A lower bound from overlapping impurity models for a 10-site piece of the triangular lattice in the Hubbard model

The sites, with one orbital each, lie on a triangular grid:

   1
 2   3   4   5   6
       7   8   9
        10

The 16 nearest-neighbour bonds are 1–2–3–4–5–6, 7–8–9, 1–3, 3–7, 4–7, 4–8, 5–8, 5–9, 6–9, 7–10 and 8–10. The Hamiltonian is H = −t Σ hᵢⱼ + U Σ nᵢ↑nᵢ↓, where hᵢⱼ = Σσ (c†ᵢσ cⱼσ + h.c.) hops along a bond. Here t = −1 and U = 1, so energies are in units of |t|.

We bound E₀, the lowest energy of this finite lattice model with six electrons, by writing H as small impurity models plus free electrons.

Bounds are rounded outwards (lower ones down, upper ones up). Gaps and their percentages come from the printed numbers.

The one-electron levels are −2.031, −1.775, −1.591, −1, −0.860, −0.374, 0.322, 1.460, 2.229 and 3.621, so six free electrons close a shell below a gap of 0.591. The best determinant found gives −9.682 and a Lanczos vector of spin 0 over 14,400 determinants gives E₀ ≤ −9.788. The difference, 0.106, serves as the correlation energy.

Let P be the spin-summed density matrix of free electrons at a temperature τ. For τ = 0.1, the best of seven tried for single sites, the chemical potential is −1.30 and the occupations, each rounded from its full value, are over 1.99, 1.98, 1.90, 0.10, 0.02 and under 0.01 (×5). In P, site i is tied to just one other orbital, its bath fᵢ ∝ Σ Pᵢⱼcⱼ over j ≠ i. Since n↑n↓ = 0.5(n − 1)² + 0.5(n − 1), we take from H, for each site, the two-orbital piece 0.5(nᵢ − 1)² − vΣσ(c†ᵢσfᵢσ + h.c.) + a(nᵢ − 1) + b(Σσ f†ᵢσfᵢσ − 1), with fᵢ normalized. What remains has no interaction, and the lowest energies of all the parts add up to a lower bound, although the fᵢ overlap. A piece's lowest energy is taken over all electron numbers. Below, fᵢ is row i of 100P, rounded and without its smallest entries, for the first of the equivalent sites; v, a and b are tuned; and the slack is the piece's mean in the symmetry-averaged trial state less its bound.

sites | fᵢ ∝ | v | a | b | energy ≥ | slack
1, 2 | −33c₃ + 22c₇ + 13c₄ − 12c₁₀ − 9c₅ + 7c₂ + 6c₆ − 6c₈ + 3c₉ | 0.04 | 0.63 | 0.01 | −0.1429 | 0.001
3 | −59c₇ − 39c₄ − 33c₁ − 33c₂ + 28c₁₀ + 25c₅ + 22c₈ − 12c₆ − 12c₉ | 0.37 | 0.45 | 0.3 | −0.5386 | 0.025
4 | −61c₅ − 39c₃ + 36c₉ − 30c₇ + 30c₁₀ − 27c₈ + 16c₆ + 13c₁ + 13c₂ | 0.65 | 0.9 | 0.47 | −1.1213 | 0.008
5 | −61c₄ − 47c₆ + 38c₇ − 34c₈ + 25c₃ − 9c₁ − 9c₂ | 0.25 | 0.32 | 0.02 | −0.3408 | 0.030
6 | 48c₈ − 47c₅ − 23c₉ − 21c₁₀ + 16c₄ − 14c₇ − 12c₃ + 6c₁ + 6c₂ | 0.25 | 0.75 | 0.14 | −0.4510 | 0.010
7 | −59c₃ − 44c₁₀ + 38c₅ − 30c₄ + 22c₁ + 22c₂ − 20c₈ − 14c₆ − 7c₉ | 0.37 | 0.55 | 0.28 | −0.5553 | 0.019
8 | −54c₉ + 48c₆ − 40c₁₀ − 34c₅ − 27c₄ + 22c₃ − 20c₇ − 6c₁ − 6c₂ | 0.51 | 0.69 | 0.41 | −0.8232 | 0.011
9 | −54c₈ + 36c₄ + 34c₁₀ − 23c₆ − 12c₃ − 7c₇ + 3c₁ + 3c₂ | 0.13 | 0.35 | −0.14 | −0.1942 | 0.021
10 | −44c₇ − 40c₈ + 34c₉ + 30c₄ + 28c₃ − 21c₆ − 12c₁ − 12c₂ | 0.29 | 0.76 | 0.16 | −0.5123 | 0.008

The 10 pieces add up to at least −4.8225. H's one-body matrix less theirs has eigenvalues e = −2.006, −1.733, −1.680, −1.675, −1.673, −1.642, −1.198, 0.401, 1.293 and 2.223, and the remainder is Σ e(n − 1) over those orbitals, plus (U/2)(6 − 10) = −2. With 6 electrons Σ e(n − 1) is at least −3.148, so E₀ ≥ −2 − 3.148 − 4.8225 = −9.9705. The 10 pieces' slacks add up to 0.134, which is 73% of the 0.1825 between this and the upper bound. The pieces take so much hopping that the gap at the Fermi level shrinks from 0.591 to almost nothing in the remainder.

With P unrounded, τ sets how far the baths reach. A piece can also be a bond with its baths (orthogonalized to it and each other), any one-body terms and tuned shares of U. Each bound is found and verified in about 0.2 s for sites and 1.5 s for bonds, and gaps are shares of the correlation energy.

τ | neighbours' share of Σ Pᵢⱼ², i ≠ j | E₀ ≥ from 10 sites | gap | E₀ ≥ from 16 bonds | gap
0.1 | 66% | −9.960 | 162% | −9.870 | 77%
0.2 | 67% | −9.975 | 176% | −9.884 | 91%
0.3 | 71% | −9.983 | 184% | −9.890 | 96%
0.5 | 78% | −9.977 | 178% | −9.890 | 96%
0.7 | 84% | −9.969 | 171% | −9.892 | 98%
1 | 90% | −9.966 | 168% | −9.894 | 100%
2 | 97% | −9.989 | 190% | −9.901 | 107%

Without baths, the bounds and gaps are −10.794 (949%) for sites, −10.570 (738%) for bonds, −10.209 (397%) for triples and −10.061 (258%) for connected sets of four. At best, −9.870 ≤ E₀ ≤ −9.788. At other U, the best of those temperatures give:

U | best determinant | E₀ ≤ | τ | E₀ ≥ from sites | gap | τ | E₀ ≥ from bonds | gap
0.5 | −10.2318 | −10.2583 | 0.1 | −10.3063 | 181% | 0.1 | −10.2808 | 85%
2 | −8.733 | −9.029 | 1 | −9.367 | 114% | 1 | −9.271 | 82%
4 | −7.962 | −8.470 | 1 | −9.014 | 107% | 1 | −8.865 | 78%
8 | −7.631 | −8.025 | 1 | −8.826 | 203% | 2 | −8.603 | 147%